Li₃H⁹⁺ as an even chain, lowest π state: a lower bound from the local energy, built term by term

An electron moves around these fixed nuclei, with positions (x, y, z) in bohr:
  1: charge 1 at (0, 0, −3.16)
  2: charge 3 at (0, 0, −1.56)
  3: charge 3 at (0, 0, 0.04)
  4: charge 3 at (0, 0, 1.64)
E is the lowest level that is odd in x. In atomic units, without the constant repulsion between the nuclei, H = −∇²/2 + V, where V is the sum over the nuclei of −(charge)/(distance from the nucleus). The lowest such state is χ = x times a positive function, as it has no nodes beyond those that its symmetry forces. Since ∇²χ = 0, ∇²(χf) = χΔf, where Δf = ∇²f + 2∇χ·∇f/χ.
A variational calculation with many Gaussians gives E ≈ −4.6690 (computed). The task is to prove a lower bound without a basis set.

Terms that are alike share a coefficient, and are written as sums:
  Σ is over all the nuclei
  Σ_A is over nucleus 1
  Σ_B is over nucleus 2
  Σ_C is over nucleus 3
  Σ_D is over nucleus 4
  Σ_K is over the pair (1, 2), 1.6 apart
  Σ_L is over the pair (2, 3), 1.6 apart
  Σ_M is over the pair (3, 4), 1.6 apart
Inside a sum, a is the electron's distance from the first nucleus and b from the second. So |∇a| = 1 and Δa = 4/a, and c = ∇a·∇b is the cosine of the angle between the directions to the two nuclei. Also r² = x² + y² + z².

The local energy of φ = χ exp(−S) is
  W = Hφ/φ = V + ΔS/2 − |∇S|²/2.
For any state ψ of this symmetry, integration by parts gives ⟨ψ|H − W|ψ⟩ = ∫|∇ψ − ψ∇φ/φ|²/2 ≥ 0, so E ≥ inf W (Barta's inequality). Here S must be finite inside the region. It may have cusps, but no kink across a surface, which would add a delta function to W. W is concave in the coefficients of S, so optimizing them is a convex problem with one constraint for each configuration, and only a few constraints are active. Adding a multiple of f to S changes W at the rate Δf/2 − ∇S·∇f. It can raise the best bound by at most its coefficient times the sum of these rates, weighted by the active constraints' Lagrange multipliers. Limits are for ε → 0⁺. Where W diverges, the constraint is that its leading coefficient is not negative, and the rates are those of that coefficient. The rates use the printed coefficients. Multipliers and optimized values are only computed. The multipliers add up to 1, apart from those where W diverges, and negligible ones are left out. “Proved” means that W ≥ the bound was verified for all configurations by interval arithmetic on boxes, with 1/r as a coordinate far away, and with each pole bounded through its coefficient. Proved bounds are rounded down, and the gaps and their percentages come from the bounds and E as printed.

Start with S = α Σ_A(a) + β Σ_B(a) + γ Σ_C(a) + δ Σ_D(a), a product of orbitals on all the nuclei. W's poles at the nuclei must not be negative, so α ≥ 1/2, β ≥ 3/2, γ ≥ 3/2 and δ ≥ 3/2. But far away all the ∇a are parallel, so |∇S|² tends to at least 25, and the best bound is only −25/2. S needs each cusp only near its own nucleus.

Each new term comes from a scan of simple ones, with additive constants sized from the variational calculation. Every candidate in turn is added, with all the coefficients roughly optimized, and one is picked by how close its bound comes to the computed E, with a penalty for a long formula. The other candidates shown are sampled afterwards, favouring those that gain, but leaving out any that beat it or nearly tie. Pairs of the candidates shown are tried too, though some may be skipped. A pair is kept only if it looks clearly better than those tried that include the term picked and have no tiny coefficient. The search also tries dropping a term that it added earlier, or changing any additive constant in it. These tries are reported only when they are adopted.

Round 1. About 340 candidates are tried for a term ηf, including these:
  f = Σ_D(ln(3 + a)), Δf = Σ_D(4/(a(3 + a)) − 1/(3 + a)²).
  f = Σ_C(1/(3 + a²)), Δf = Σ_C(8a²/(3 + a²)³ − 10/(3 + a²)²).
  f = Σ_B(√(3 + a²)), Δf = Σ_B(5/√(3 + a²) − a²/((3 + a²)√(3 + a²))).
  f = ln(Σ(a)), for which, with m for the sum, ∇m = Σ((1)∇a), Δm = Σ(4/a) and Δf = Δm/m − |∇m|²/m².
  f = Σ_B(ln(3 + a²)), Δf = Σ_B(10/(3 + a²) − 4a²/(3 + a²)²).
  f = Σ_M(b/(0.3 + a)), Δf = Σ_M(4/(b(0.3 + a)) − 4b/(a(0.3 + a)²) − 2c/(0.3 + a)² + 2b/(0.3 + a)³).
  f = ln(Σ_A(exp(−1.2a)) + Σ_B(exp(−1.2a)) + 2 Σ_C(exp(−1.2a)) + Σ_D(exp(−1.2a))).
With all the coefficients optimized again:
  f | best η | bound
  Σ_D(ln(3 + a)) | no gain (meaning under about 1% of what is left to gain)
  Σ_C(1/(3 + a²)) | no gain
  Σ_B(√(3 + a²)) | −5.9 | −5.31
  ln(Σ(a)) | 19 | −6.77
  Σ_B(ln(3 + a²)) | no gain
  Σ_M(b/(0.3 + a)) | −0.38 | −7.62
  ln(Σ_A(exp(−1.2a)) + Σ_B(exp(−1.2a)) + 2 Σ_C(exp(−1.2a)) + Σ_D(exp(−1.2a))) | −1.3 | −4.74
Keep ln(Σ_A(exp(−1.2a)) + Σ_B(exp(−1.2a)) + 2 Σ_C(exp(−1.2a)) + Σ_D(exp(−1.2a))), so that S = α Σ_A(a) + β Σ_B(a) + γ Σ_C(a) + δ Σ_D(a) + η ln(Σ_A(exp(−1.2a)) + Σ_B(exp(−1.2a)) + 2 Σ_C(exp(−1.2a)) + Σ_D(exp(−1.2a))).
With η = −1.35, δ = 0.42, γ = 0.101, β = 0.5 and α = 0.04, E ≥ −4.738 is proved, which leaves a gap of 0.069 to the computed E.
At the optimum, the active constraints are:
  (1) (1, 0, −0.9), 1.2 from nucleus 2: multiplier 0.62
  (2) (0.9, 0, 0.4), 0.97 from nucleus 3: multiplier 0.31
  (3) (0, 0, 2.4), 0.76 from nucleus 4: multiplier 0.07
  (4) (ε, 0, 0.04), on nucleus 3: εW → 2γ − 2.07η − 3 (to three digits), multiplier 0.089

Round 2. About 330 candidates are tried for a term ζf, including these:
  f = Σ_K((a − b)²), Δf = Σ_K(20 − 8a/b − 8b/a − 4c).
  f = Σ_K((a − b)³), Δf = Σ_K(−12a²/b + 48a + 12b²/a − 48b − 12ac + 12bc).
  f = Σ_M(ln(a + b)), Δf = Σ_M(4/(a(a + b)) + 4/(b(a + b)) − 2(1 + c)/(a + b)²).
  f = Σ_L(ab/(a + b)), Δf = Σ_L(4a/(b(a + b)) + 4b/(a(a + b)) + 2c/(a + b) − 2a(3 + c)/(a + b)² − 2b(3 + c)/(a + b)² + 4ab(1 + c)/(a + b)³).
One more from the sample is left out, because its weighted sum of rates is unreliable.
With all the coefficients optimized again:
  f | rates at (1), (2), (3), (4) | weighted sum | best ζ | bound
  Σ_K((a − b)²) | 0.52, −0.25, −0.47, 0 | 0.21 | 0.14 | −4.714
  Σ_K((a − b)³) | 1.6, −0.48, −1.1, 0 | 0.77 | 0.038 | −4.713
  Σ_M(ln(a + b)) | −0.23, 0.10, −0.81, 1.2 | −0.062 | −0.086 | −4.732
  Σ_L(ab/(a + b)) | −0.080, −0.057, −1.0, 2.0 | 0.041 | 0.061 | −4.734
Keep Σ_K((a − b)³), so that S = α Σ_A(a) + β Σ_B(a) + γ Σ_C(a) + δ Σ_D(a) + η ln(Σ_A(exp(−1.2a)) + Σ_B(exp(−1.2a)) + 2 Σ_C(exp(−1.2a)) + Σ_D(exp(−1.2a))) + ζ Σ_K((a − b)³).
With ζ = 0.038, η = −1.33, δ = 0.43, γ = 0.126, β = 0.7 and α = −0.191, E ≥ −4.715 is proved, which leaves a gap of 0.046.
At the optimum, the active constraints are:
  (1) (0.85, 0, 0.29), 0.89 from nucleus 3: multiplier 0.46
  (2) (1.1, 0, −0.7), 1.3 from nucleus 3: multiplier 0.34
  (3) (1.3, 0, −1.3), 1.3 from nucleus 2: multiplier 0.18
  (4) (0, 0, 2.3), 0.66 from nucleus 4: multiplier 0.02
  (5) (ε, 0, 0.04), on nucleus 3: εW → 2γ − 2.07η − 3 (to three digits), multiplier 0.06
  (6) (ε, 0, −1.56), on nucleus 2: εW → 2β − 1.64η − 15.4ζ − 3 (to three digits), multiplier 0.056

Round 3. About 330 candidates are tried for a term κf, including these:
  f = ln(Σ_A(exp(−3a)) + Σ_B(exp(−3a)) + 30 Σ_C(exp(−3a)) + Σ_D(exp(−3a))).
  f = Σ_B(ln(3 + a)), Δf = Σ_B(4/(a(3 + a)) − 1/(3 + a)²).
  f = 1/Σ(a), for which, with m for the sum, ∇m = Σ((1)∇a), Δm = Σ(4/a) and Δf = 2|∇m|²/m³ − Δm/m².
  f = ln(Σ_A(exp(−0.8a)) + Σ_B(exp(−0.8a)) + Σ_C(exp(−0.8a)) + 5 Σ_D(exp(−0.8a))).
One more from the sample is left out, because its weighted sum of rates is unreliable.
With all the coefficients optimized again:
  f | rates at (1), (2), (3), (4), (5), (6) | weighted sum | best κ | bound
  ln(Σ_A(exp(−3a)) + Σ_B(exp(−3a)) + 30 Σ_C(exp(−3a)) + Σ_D(exp(−3a))) | −0.99, 1.1, 2.9, 0.17, −6.0, −4.8 | −0.18 | −0.014 | −4.711
  Σ_B(ln(3 + a)) | −0.055, 0.016, −0.11, −0.32, 0, 0.67 | −0.0085 | −1.3 | −4.708
  1/Σ(a) | 0.0048, 0.015, 0.035, 0.048, −0.049, −0.049 | 0.0089 | 1.8 | −4.707
  ln(Σ_A(exp(−0.8a)) + Σ_B(exp(−0.8a)) + Σ_C(exp(−0.8a)) + 5 Σ_D(exp(−0.8a))) | −0.20, 0.32, 0.58, −0.17, −0.58, −0.82 | 0.037 | 0.13 | −4.711
Keep 1/Σ(a), so that S = α Σ_A(a) + β Σ_B(a) + γ Σ_C(a) + δ Σ_D(a) + η ln(Σ_A(exp(−1.2a)) + Σ_B(exp(−1.2a)) + 2 Σ_C(exp(−1.2a)) + Σ_D(exp(−1.2a))) + ζ Σ_K((a − b)³) + κ/Σ(a).
With κ = 2, ζ = 0.03, η = −1.37, δ = 0.42, γ = 0.129, β = 0.726 and α = −0.186, E ≥ −4.709 is proved, which leaves a gap of 0.040.
At the optimum, the active constraints are:
  (1) (0.7, 0, −0.6), 0.95 from nucleus 3: multiplier 0.32
  (2) (1.34, 0, −1.21), 1.4 from nucleus 2: multiplier 0.3
  (3) (0.75, 0, 0.42), 0.84 from nucleus 3: multiplier 0.29
  (4) (0, 0, 2.5), 0.86 from nucleus 4: multiplier 0.09
  (5) (ε, 0, 0.04), on nucleus 3: εW → 2γ − 2.07η − 0.0488κ − 3 (to three digits), multiplier 0.028

Round 4. About 320 candidates are tried for a term νf, including these:
  f = ln(Σ_A(exp(−0.8a)) + 10 Σ_B(exp(−0.8a)) + Σ_C(exp(−0.8a)) + Σ_D(exp(−0.8a))).
  f = Σ_K(a/(a + b)), Δf = Σ_K(4/(a(a + b)) − 2(3 + c)/(a + b)² − 4a/(b(a + b)²) + 4a(1 + c)/(a + b)³).
  f = Σ_D(ln(0.3 + a)), Δf = Σ_D(4/(a(0.3 + a)) − 1/(0.3 + a)²).
  f = z²/√(3 + r²), Δf = −9z²/((3 + r²)√(3 + r²)) + 3r²z²/((3 + r²)²√(3 + r²)) + 2/√(3 + r²).
With all the coefficients optimized again:
  f | rates at (1), (2), (3), (4), (5) | weighted sum | best ν | bound
  ln(Σ_A(exp(−0.8a)) + 10 Σ_B(exp(−0.8a)) + Σ_C(exp(−0.8a)) + Σ_D(exp(−0.8a))) | −0.76, 0.36, 0.069, 1.0, −0.39 | −0.036 | −0.29 | −4.699
  Σ_K(a/(a + b)) | −0.094, 0.12, 0.016, 0.035, 0 | 0.014 | 0.26 | −4.705
  Σ_D(ln(0.3 + a)) | −0.097, −0.28, 0.41, −0.68, 0 | −0.057 | −0.052 | −4.705
  z²/√(3 + r²) | 0.080, −0.23, 0.20, −3.4, 0 | −0.29 | −0.054 | −4.696
Keep z²/√(3 + r²), so that S = α Σ_A(a) + β Σ_B(a) + γ Σ_C(a) + δ Σ_D(a) + η ln(Σ_A(exp(−1.2a)) + Σ_B(exp(−1.2a)) + 2 Σ_C(exp(−1.2a)) + Σ_D(exp(−1.2a))) + ζ Σ_K((a − b)³) + κ/Σ(a) + νz²/√(3 + r²).
With ν = −0.054, κ = 4, ζ = 0.017, η = −1.31, δ = 0.412, γ = 0.242, β = 0.722 and α = −0.138, E ≥ −4.697 is proved, which leaves a gap of 0.028.
At the optimum, the active constraints are:
  (1) (1.5, 0, −0.7), 1.7 from nuclei 2 and 3: multiplier 0.43
  (2) (0.76, 0, 0.32), 0.81 from nucleus 3: multiplier 0.38
  (3) (0.4, 0, −0.7), 0.84 from nucleus 3: multiplier 0.13
  (4) (0, 0, 2.3), 0.66 from nucleus 4: multiplier 0.04
  (5) (0, 0, −2), 0.44 from nucleus 2: multiplier 0.02
  (6) (ε, 0, 0.04), on nucleus 3: εW → 2γ − 2.07η − 0.0488κ − 3 (to three digits), multiplier 0.025

Round 5. About 310 candidates are tried for a term τf, including these:
  f = Σ_L(ln(a² + b²)), Δf = Σ_L(20/(a² + b²) − 4a²/(a² + b²)² − 4b²/(a² + b²)² − 8abc/(a² + b²)²).
  f = Σ_L(1/(3 + ab)), Δf = Σ_L(−4a/(b(3 + ab)²) − 4b/(a(3 + ab)²) − 2c/(3 + ab)² + 2a²/(3 + ab)³ + 2b²/(3 + ab)³ + 4abc/(3 + ab)³).
  f = Σ_L((a − b)³), Δf = Σ_L(−12a²/b + 48a + 12b²/a − 48b − 12ac + 12bc).
  f = ln(Σ_A(exp(−2a)) + 0.7 Σ_B(exp(−2a)) + Σ_C(exp(−2a)) + Σ_D(exp(−2a))).
  f = z/(3 + r²)², Δf = 24r²z/(3 + r²)⁴ − 28z/(3 + r²)³.
  f = ln(Σ_A(exp(−2a)) + Σ_B(exp(−2a)) + 30 Σ_C(exp(−2a)) + Σ_D(exp(−2a))).
With all the coefficients optimized again:
  f | rates at (1), (2), (3), (4), (5), (6) | weighted sum | best τ | bound
  Σ_L(ln(a² + b²)) | −1.02, −0.114, 4.80, −1.31, −0.699, 0 | 0.076 | 0.019 | −4.6946
  Σ_L(1/(3 + ab)) | 0.098, −0.013, −0.17, 0.10, −0.26, −0.36 | 0.0049 | no gain
  Σ_L((a − b)³) | 0.15, −0.97, 1.1, −2.8, 27, −15 | −0.11 | no gain
  ln(Σ_A(exp(−2a)) + 0.7 Σ_B(exp(−2a)) + Σ_C(exp(−2a)) + Σ_D(exp(−2a))) | 2.0, −0.65, −1.8, −0.60, −3.8, −3.7 | 0.19 | 0.10 | −4.6874
  z/(3 + r²)² | −0.0098, −0.073, 0.17, 0.034, −0.012, 0 | −0.0087 | −0.083 | −4.6954
  ln(Σ_A(exp(−2a)) + Σ_B(exp(−2a)) + 30 Σ_C(exp(−2a)) + Σ_D(exp(−2a))) | 1.82, −1.19, −2.71, 1.59, −0.976, −3.99 | −0.078 | −0.068 | −4.6902
Keep ln(Σ_A(exp(−2a)) + 0.7 Σ_B(exp(−2a)) + Σ_C(exp(−2a)) + Σ_D(exp(−2a))), so that S = α Σ_A(a) + β Σ_B(a) + γ Σ_C(a) + δ Σ_D(a) + η ln(Σ_A(exp(−1.2a)) + Σ_B(exp(−1.2a)) + 2 Σ_C(exp(−1.2a)) + Σ_D(exp(−1.2a))) + ζ Σ_K((a − b)³) + κ/Σ(a) + νz²/√(3 + r²) + τ ln(Σ_A(exp(−2a)) + 0.7 Σ_B(exp(−2a)) + Σ_C(exp(−2a)) + Σ_D(exp(−2a))).
With τ = 0.1, ν = −0.06, κ = 5.2, ζ = 0.016, η = −1.55, δ = 0.372, γ = 0.233, β = 0.744 and α = −0.174, E ≥ −4.6881 is proved, which leaves a gap of 0.019.
At the optimum, the active constraints are:
  (1) (0.75, 0, 0.13), 0.76 from nucleus 3: multiplier 0.42
  (2) (1.03, 0, −1.32), 1.1 from nucleus 2: multiplier 0.29
  (3) (2, 0, −0.4), 2.0 from nucleus 3: multiplier 0.17
  (4) (0, 0, −0.8), 0.76 from nucleus 2: multiplier 0.06
  (5) (0.7, 0, 1), 0.95 from nucleus 4: multiplier 0.03
  (6) (0, 0, 2.2), 0.56 from nucleus 4: multiplier 0.03

Round 6. About 280 candidates are tried for a term ξf, including these:
  f = Σ_K((a − b)²).
  f = Σ_K(ln(3 + (a − b)²)), Δf = Σ_K(8(a − b)/(a(3 + (a − b)²)) − 8(a − b)/(b(3 + (a − b)²)) + 4(1 − c)/(3 + (a − b)²) + 8(a − b)²(c − 1)/(3 + (a − b)²)²).
  f = ln(30 Σ_A(exp(−1.5a)) + Σ_B(exp(−1.5a)) + Σ_C(exp(−1.5a)) + Σ_D(exp(−1.5a))).
  f = ln(1 + r²), Δf = 10/(1 + r²) − 4r²/(1 + r²)².
With all the coefficients optimized again:
  f | rates at (1), (2), (3), (4), (5), (6) | weighted sum | best ξ | bound
  Σ_K((a − b)²) | −0.46, 1.5, 1.1, −5.7, −0.46, −0.51 | 0.058 | 0.12 | −4.6839
  Σ_K(ln(3 + (a − b)²)) | −0.092, 0.28, 0.24, −1.0, −0.087, −0.091 | 0.018 | 0.59 | −4.6832
  ln(30 Σ_A(exp(−1.5a)) + Σ_B(exp(−1.5a)) + Σ_C(exp(−1.5a)) + Σ_D(exp(−1.5a))) | −0.112, −0.482, 1.57, −1.94, −0.424, −0.975 | −0.078 | −0.018 | −4.6866
  ln(1 + r²) | 0.89, −0.56, −1.2, 2.1, 0.048, −1.4 | 0.093 | 0.020 | −4.6859
Keep Σ_K(ln(3 + (a − b)²)), so that S = α Σ_A(a) + β Σ_B(a) + γ Σ_C(a) + δ Σ_D(a) + η ln(Σ_A(exp(−1.2a)) + Σ_B(exp(−1.2a)) + 2 Σ_C(exp(−1.2a)) + Σ_D(exp(−1.2a))) + ζ Σ_K((a − b)³) + κ/Σ(a) + νz²/√(3 + r²) + τ ln(Σ_A(exp(−2a)) + 0.7 Σ_B(exp(−2a)) + Σ_C(exp(−2a)) + Σ_D(exp(−2a))) + ξ Σ_K(ln(3 + (a − b)²)).
With ξ = 0.6, τ = 0.09, ν = −0.05, κ = 5.1, ζ = 0.008, η = −1.535, δ = 0.373, γ = 0.227, β = 1.043 and α = −0.48, E ≥ −4.6836 is proved, which leaves a gap of 0.015.

In all, S = −0.48 Σ_A(a) + 1.043 Σ_B(a) + 0.227 Σ_C(a) + 0.373 Σ_D(a) − 1.535 ln(Σ_A(exp(−1.2a)) + Σ_B(exp(−1.2a)) + 2 Σ_C(exp(−1.2a)) + Σ_D(exp(−1.2a))) + 0.008 Σ_K((a − b)³) + 5.1/Σ(a) − 0.05z²/√(3 + r²) + 0.09 ln(Σ_A(exp(−2a)) + 0.7 Σ_B(exp(−2a)) + Σ_C(exp(−2a)) + Σ_D(exp(−2a))) + 0.6 Σ_K(ln(3 + (a − b)²))
gives E ≥ −4.6836. The gap is 0.31% of the binding energy, −E.